Replacing the long-range repulsion in an acyclic C₁₂H₁₄ non-Kekulé diradical by a short-range lower bound

The molecule is C₁₂H₁₄, with the SMILES [CH2]C=C(C=C)C(=CC=C)C([CH2])=C. Its 12 carbons, numbered in that order, have one π orbital each, and the 11 bonds are 1–2–3–4–5, 6–7–8–9, 10–11, 3–6, 6–10 and 10–12. The Hamiltonian is H = −t Σ hᵢⱼ + U Σ nᵢ↑nᵢ↓ + Σ Vᵢⱼ(nᵢ − 1)(nⱼ − 1), where hᵢⱼ = Σσ (c†ᵢσ cⱼσ + h.c.) hops along a bond. Here t = 2.4 eV and U = 8 eV. The geometry is idealized as flat, with bonds of 1.4 Å and 120° angles; 1–2–3–6, 6–3–4–5, 2–3–6–7, 3–6–7–8, 3–6–10–11 and 6–7–8–9 are trans. The last sum has each pair of atoms once. At r Å apart, Vᵢⱼ is the screened form U/(2√(1 + 0.6117r²)) rounded to 0.01 eV, which at the shortest distances gives 2.70 eV at 1.40 Å, 1.87 eV at 2.42 Å and 1.66 eV at 2.80 Å.

E₀ is the lowest energy of this finite Pariser–Parr–Pople model with 12 π electrons. How much of the repulsion can a short-range model keep, while staying below it as an operator?

Bounds are rounded outwards (lower ones down, upper ones up), and the uniform repulsion W is rounded down. Errors come from the printed numbers.

Up to one-body terms the repulsion is ½Σᵢⱼ Vᵢⱼnᵢnⱼ, with Vᵢᵢ = U. Some of its rows are:
atom 1: 8.00, 2.70, 1.87, 1.66, 1.87, 1.31, 1.02, 0.82, 0.69, 1.16, 0.89, 1.31
atom 2: 2.70, 8.00, 2.70, 1.87, 1.66, 1.87, 1.31, 1.02, 0.82, 1.66, 1.16, 1.87
atom 3: 1.87, 2.70, 8.00, 2.70, 1.87, 2.70, 1.87, 1.31, 1.02, 1.87, 1.31, 1.66
atom 4: 1.66, 1.87, 2.70, 8.00, 2.70, 1.87, 1.66, 1.16, 0.98, 1.31, 1.02, 1.16
atom 5: 1.87, 1.66, 1.87, 2.70, 8.00, 1.31, 1.16, 0.89, 0.78, 1.02, 0.82, 0.98
atom 6: 1.31, 1.87, 2.70, 1.87, 1.31, 8.00, 2.70, 1.87, 1.31, 2.70, 1.87, 1.87

Put xᵢ = nᵢ − 1, so that Σxᵢ = 0; all eigenvalues below are on such neutral vectors. If V − W is positive semidefinite on them, dropping ½x·(V − W)x can only lower the energy. This is Onsager's argument, and it leaves the repulsion W and a one-body potential. The simpler model's ground state, tried in the full H, also gives an upper bound. A uniform on-site W can be as large as V's least eigenvalue, 4.609 eV, whose charge pattern is (0.07, −0.23, 0.51, −0.26, 0.08, −0.57, 0.30, −0.12, 0.04, 0.39, −0.11, −0.10). With W = 4.6 eV, the dropped term's mean in H's numerical ground state is spread over V's eigenvectors as follows.

eigenvalue v | ⟨x²⟩ along it | ½(v − 4.6)⟨x²⟩
4.609 | 0.5501 | 0.002
4.809 | 0.4908 | 0.051
4.915 | 0.4805 | 0.076
5.074 | 0.4890 | 0.116
5.312 | 0.4310 | 0.153
5.767 | 0.2928 | 0.171
6.024 | 0.2447 | 0.174
6.883 | 0.1222 | 0.139
7.338 | 0.1684 | 0.231
8.847 | 0.0681 | 0.145
10.734 | 0.0498 | 0.153

A small semidefinite program then chooses, for each of three ranges, a W that is positive semidefinite on neutral vectors and makes that mean nearly least, and V − W ⪰ 0 is checked exactly after rounding. The longest-ranged W is not shown. The table has each entry where some W isn't 0.

atom or pair | V | W on-site | W up to one bond
1 | 8.00 | 5.26 | 5.95
2 | 8.00 | 4.66 | 5.59
3 | 8.00 | 4.64 | 5.48
4 | 8.00 | 4.48 | 5.81
5 | 8.00 | 5.45 | 6.06
6 | 8.00 | 4.39 | 5.41
7 | 8.00 | 4.97 | 5.47
8 | 8.00 | 4.38 | 5.20
9 | 8.00 | 5.86 | 6.10
10 | 8.00 | 4.20 | 5.43
11 | 8.00 | 5.83 | 5.81
12 | 8.00 | 5.62 | 5.46
1–2 | 2.70 | 0 | 0.78
2–3 | 2.70 | 0 | 0.50
3–4 | 2.70 | 0 | 0.50
3–6 | 2.70 | 0 | 0.43
4–5 | 2.70 | 0 | 0.92
6–7 | 2.70 | 0 | 0.48
6–10 | 2.70 | 0 | 0.40
7–8 | 2.70 | 0 | 0.37
8–9 | 2.70 | 0 | 0.50
10–11 | 2.70 | 0 | 0.60
10–12 | 2.70 | 0 | 0.39

Each interacting model's energy is certified by Barta's inequality in Lieb's cone of spin-reflection-positive states, in about 6.5 s. The best determinant found, which breaks spin symmetry with |n↑ − n↓| up to 0.75, gives −18.784 eV, which is 1.978 eV above the last row's upper bound. Errors are measured from that bound, as shares of this correlation energy.

W | largest eigenvalue of V − W | dropped term's mean in H's state | Σ⟨nᵢ↑nᵢ↓⟩ in the simpler model | E₀ ≥ | E₀ ≤ | lower bound's error
none (Hartree) | 10.73 | 9.202 | degenerate | −33.055 | – | 621%
uniform on-site | 6.13 | 1.411 | 1.87 | −22.292 | −20.630 | 77%
on-site | 5.76 | 0.955 | 1.80 | −21.789 | −20.683 | 52%
up to one bond | 4.20 | 0.539 | 1.76 | −21.326 | −20.737 | 29%
up to two bonds | 3.26 | 0.350 | 1.74 | −21.124 | −20.751 | 18%
all of V | 0.00 | 0.000 | 1.69 | −20.763 | −20.762 | –

Cutting V off in the fluctuations x, while keeping the one-body potential, isn't safe. Taking U alone or U and the bonds' Vᵢⱼ as W leaves least eigenvalues of −3.39 and −4.12 eV in V − W, and gives energies of about −16.964 and −20.559 eV, both above E₀.